A donor in a parabolic wire and a transverse magnetic field

The confinement has ω_x = 1 and ω_z = 1, and B = 0.5 lies along z. In effective atomic units and without spin, H = ½(p + A)² + ½x² + ½z² − 1/r, with A = (0, ½x, 0). Enclose E, the lowest level with odd parity under (x, y) → (−x, −y) and odd parity under z → −z, in the 3D continuum.

Bounds, including intermediate ones, are rounded outwards (lower ones down, upper ones up), and each ε up to which W ≥ 0 is proved is rounded down. Gaps and percentages come from the printed numbers.

Expanded, H = H₀ − 1/r with H₀ = ½p² + 0.625x² + ½z² + ½x p_y. Its normal modes have Ω⁴ − 1.25Ω² = 0, or Ω = 0 and 1.118; Ω = 1 along z, with one quantum of 1 for the odd parity. So its spectrum in the sector starts at E₀ ≈ 2.059.

By the diamagnetic inequality in the half-space z > 0, 0.155(p + A)² − 1/r ≥ −0.125/0.31. The rest of H is at least 1.6957, so E ≥ 1.2924. Giving 0.105p² to the attraction puts its level n = 3 at −(1/18)/0.21. Then H₀ − 0.105p² has Ω⁴ − 0.9875Ω² = 0, or Ω = 0 and 0.9937; Ω = 0.8888 along z, with one quantum of 0.8888 for the odd parity, so it's at least 1.8300. Together, E ≥ 1.5654. From above, the trial function r² e^(−λr) with nℓ, m = 3d, −1 has ⟨H⟩ = 0.5λ² − (1/3)λ − 0.25 + 5.5/λ², and λ = 1.9 gives E ≤ 2.4453.

To prove E ≥ ε, show that H − ε has no negative eigenvalue. For a share t of the kinetic energy, write H − ε = [t(p² + λ²)/2 − 1/r] + W. The bracket is diagonal in the Sturmians, which are Coulomb functions with the common exponent λ and ⟨1/r⟩ = 1. Its entries are tλn − 1, with n = radial nodes + ℓ + 1, so only the first few are negative. If W ≥ 0, then W ≥ WP(PWP)⁻¹PW for any projector P (Aronszajn), and with P on a few Sturmians that leaves a finite matrix.

Now P takes all Sturmians with n ≤ N. The upper bound is Rayleigh–Ritz's in the same shells, with its own λ, and both are checked in interval arithmetic.
N | functions | λ | t | lower | upper | gap/binding | seconds, given λ
3 | 2 | 2 | 0.14 | 1.60 | 2.26 | 2.4 | 0.02
4 | 4 | 2.6 | 0.095 | 1.61 | 2.14 | 1.9 | 0.02
5 | 10 | 2 | 0.124 | 1.67 | 1.93 | 0.95 | 0.02
7 | 28 | 2.5 | 0.081 | 1.715 | 1.843 | 0.47 | 0.02
9 | 60 | 2.5 | 0.074 | 1.745 | 1.807 | 0.23 | 0.04
12 | 140 | 2.5 | 0.07 | 1.764 | 1.793 | 0.11 | 0.1
16 | 336 | 2.5 | 0.067 | 1.7778 | 1.7851 | 0.027 | 0.6
18 | 480 | 2.5 | 0.066 | 1.7801 | 1.7841 | 0.015 | 1
With E₀ ≈ 2.05902, the binding energy obeys 0.2749 ≤ E₀ − E ≤ 0.2790, and relative gaps use its lower end. The earlier lower bounds fall short of the best upper one by 179% (diamagnetic inequality) and 80% (shared kinetic energy).

Keeping only the lowest angular momenta, at N = 12 and the same λ, with t searched afresh:
max ℓ | its weight in ψ at N = 18 (uncertified) | lower | upper
2 | 0.6289 | 1.63 | 2.08
4 | 0.2474 | 1.699 | 1.90
6 | 0.0846 | 1.731 | 1.830
8 | 0.0273 | 1.754 | 1.804

At N = 12 and λ = 2.5, a small t leaves more Sturmians with tλn < 1, and a large t makes W ≥ 0 fail sooner:
t | 1/(tλ) | W ≥ 0 is proved up to ε = | lower
0.007 | 57.1 | 2.0299 | none found
0.02 | 20.0 | 1.9758 | none found
0.04 | 10.0 | 1.8924 | 1.57
0.07 | 5.71 | 1.7668 | 1.764
0.14 | 2.86 | 1.4719 | 1.471

The best Ritz function's moments (uncertified), with the first trial's in brackets, are ⟨1/r⟩ ≈ 0.413 (0.633), ⟨x²⟩ ≈ 0.485 (1.11), ⟨y²⟩ ≈ 7.18 (1.11), ⟨z²⟩ ≈ 1.45 (1.66) and ⟨L_z⟩ ≈ −0.0254 (−1.00).

Other levels, bounded the same way:
sector | level | lower | upper | level − E ≥ | ≤
even m, even in z | 1 | 0.00403 | 0.00404 | −1.78007 | −1.77606
even m, odd in z | 1 | 1.43990 | 1.43999 | −0.34420 | −0.34011
odd m, even in z | 1 | 0.7160 | 0.7179 | −1.0681 | −1.0622

Varying a factor on the confining frequencies:
factor | E₀ | binding at least | at most
0.3 | 0.7415 | 0.27614 | 0.27655
0.7 | 1.480 | 0.2724 | 0.2751
1 | 2.059 | 0.2749 | 0.2790